Casimir bounds for spins 1/2 on a pair of butterflies linked at the bodies

All 8 sites have spin s = 1/2. H = Σ J Sᵢ·Sⱼ over 12 bonds:
J = 2 on 1–3, 1–4, 1–5, 2–3, 2–4, 2–6, 5–7, 5–8, 6–7, 6–8
J = 1 on 1–2, 5–6
Bound E₀, the lowest of its 256 energies, by splitting H into solvable pieces.

Bounds are rounded outwards (lower ones down, upper ones up). Gaps, the slack and its shares come from the printed numbers.

If H is a sum of pieces, E₀ is at least the sum of their lowest eigenvalues. S(A) sums the spins on the sites A, so S(A)² = Σ s(s+1) + 2Σ Sᵢ·Sⱼ. Two such spins of sizes a and b, coupled to c (written a ⊗ b → c), have S(A)·S(B) = [c(c+1) − a(a+1) − b(b+1)]/2. Images are under the 16 symmetries generated by (7 8), (3 4), (1 2)(5 6) and (1 5)(2 6)(3 7)(4 8).

Minimizing each bond, E₀ ≥ −2×(1/2)×(1/2 + 1) − 10×2×(1/2)×(1/2 + 1) = −16.5. That would need S₁·S(2,3,4,5) = −4×0.75 = −3, below its minimum −1.5.

A star is a site with some of its neighbours. A linear program shares the couplings among stars:
  0.5 S₁·S(2,3,4,5) ≥ −0.5×(1/2)×(2 + 1) = −0.75; likewise S₂·S(1,3,4,6), S₅·S(1,6,7,8) and S₆·S(2,5,7,8)
  0.5 S₁·S(3,4,5) ≥ −0.5×(1/2)×(3/2 + 1) = −0.625; likewise S₂·S(3,4,6), S₅·S(1,7,8) and S₆·S(2,7,8)
  S₁·S(3,4) ≥ −(1/2)×(1 + 1) = −1; likewise S₂·S(3,4), S₅·S(7,8) and S₆·S(7,8)
Pairs in several pieces get their full J: 2×0.5 = 1 on 1–2; 1 + 2×0.5 = 2 on 1–3; 4×0.5 = 2 on 1–5 (and pairs equivalent by symmetry). So E₀ ≥ −4×0.75 − 4×0.625 − 4×1 = −9.5. No weights do better: ⟨Sᵢ·Sⱼ⟩ = −0.25 on 1–2, 1–5, 2–6, 5–6; −0.5 on 1–3, 1–4, 2–3, 2–4, 5–7, 5–8, 6–7, 6–8 obeys all such inequalities at this energy. But it makes S(1,2,3)² = 2.25 + 2×(−0.25 − 2×0.5) = −0.25, below its minimum 0.75.

Adding triangles:
  S₁·S(3,4,5) ≥ −(1/2)×(3/2 + 1) = −1.25; likewise S₂·S(3,4,6), S₅·S(1,7,8) and S₆·S(2,7,8)
  0.5 S(1,2,3)² ≥ 0.5×(1/2)×(3/2) = 0.375; likewise S(1,2,4)², S(5,6,7)² and S(5,6,8)²
  −S₁·S₂ ≥ −(1/2)×(1/2) = −0.25; likewise S₅·S₆
Pairs in several pieces get their full J: 2×1 − 1 = 1 on 1–2; 2×1 = 2 on 1–3, 1–5 (and pairs equivalent by symmetry). Subtract the squares' s(s+1) terms, 6×0.75 = 4.5. So E₀ ≥ −4×1.25 + 4×0.375 − 2×0.25 − 4.5 = −8.5. Bicliques such as S(1,2)·S(3,4) gain nothing.

Any state's mean energy bounds E₀ from above. A collinear state with 3, 4, 5, 6 down frustrates 1–2, 5–6 and gives −10×0.5 + 2×0.25 = −4.5. In a coupled state Sᵢ acts as gᵢS(A) (projection theorem), with g = 1 at first. Joining A to B adds the energy K times the product S(A)·S(B), where K = Σ J gᵢgⱼ over the bonds between them:
  Align S(1,2) to 1: g = 1/2, inner bonds 1×0.25 = 0.25.
  Align S(3,4) to 1: g = 1/2.
  Align S(5,6) to 1: g = 1/2, inner bonds 1×0.25 = 0.25.
  Align S(7,8) to 1: g = 1/2.
  S(1,2) with S(3,4), 1 ⊗ 1 → 0: product (0 − 2 − 2)/2 = −2, K = 4×2×(1/2)×(1/2) = 2, energy −4.
  S(5,6) with S(7,8), 1 ⊗ 1 → 0: product (0 − 2 − 2)/2 = −2, K = 4×2×(1/2)×(1/2) = 2, energy −4.
So E₀ ≤ 2×0.25 − 2×4 = −7.5, with S = 0.

method | certified E₀ | relative gap to −7.9713
12 bonds | ≥ −16.5000 | 107%
+ 48 stars | ≥ −9.5000 | 19%
+ 4 triangles | ≥ −8.5000 | 6.6%
+ 3 bicliques | ≥ −8.5000 | 6.6%
+ mixtures of S(A)², S(B)², S(A)·S(B) (<0.1 s) | ≥ −8.5000 | 6.6%
SDP, ⟨O†O⟩ ≥ 0 for O linear in the spins (7 moments, <0.1 s) | ≥ −13.5001 | 69%
SDP, O quadratic (38 moments, <0.1 s) | ≥ −7.9782 | 0.087%
collinear | ≤ −4.5000 | 44%
coupled | ≤ −7.5000 | 5.9%
diagonalization (blocks ≤ 28, <0.1 s) | −7.9714 to −7.9713 | 0

Uncertified ⟨Sᵢ·Sⱼ⟩, averaged over images, in the ground state (coupled state in brackets): 0.231 (0.250) on 1–2, −0.465 (−0.500) on 1–3, −0.249 (0.000) on 1–5. The last split's slack, −7.9713 + 8.5 = 0.5287, divides among its pieces by how far their means in that state (from unrounded correlations) exceed their minima:
piece | mean | minimum | share with images
S₁·S(3,4,5) | −1.1785 | −1.25 | 54%
0.5 S(1,2,3)² | 0.426 | 0.375 | 39%
−S₁·S₂ | −0.231 | −0.25 | 7%

Diagonalization finds S = 0 for the ground state. It puts other total spins, led by 1, above −6.6931, so at least 1.2782 higher.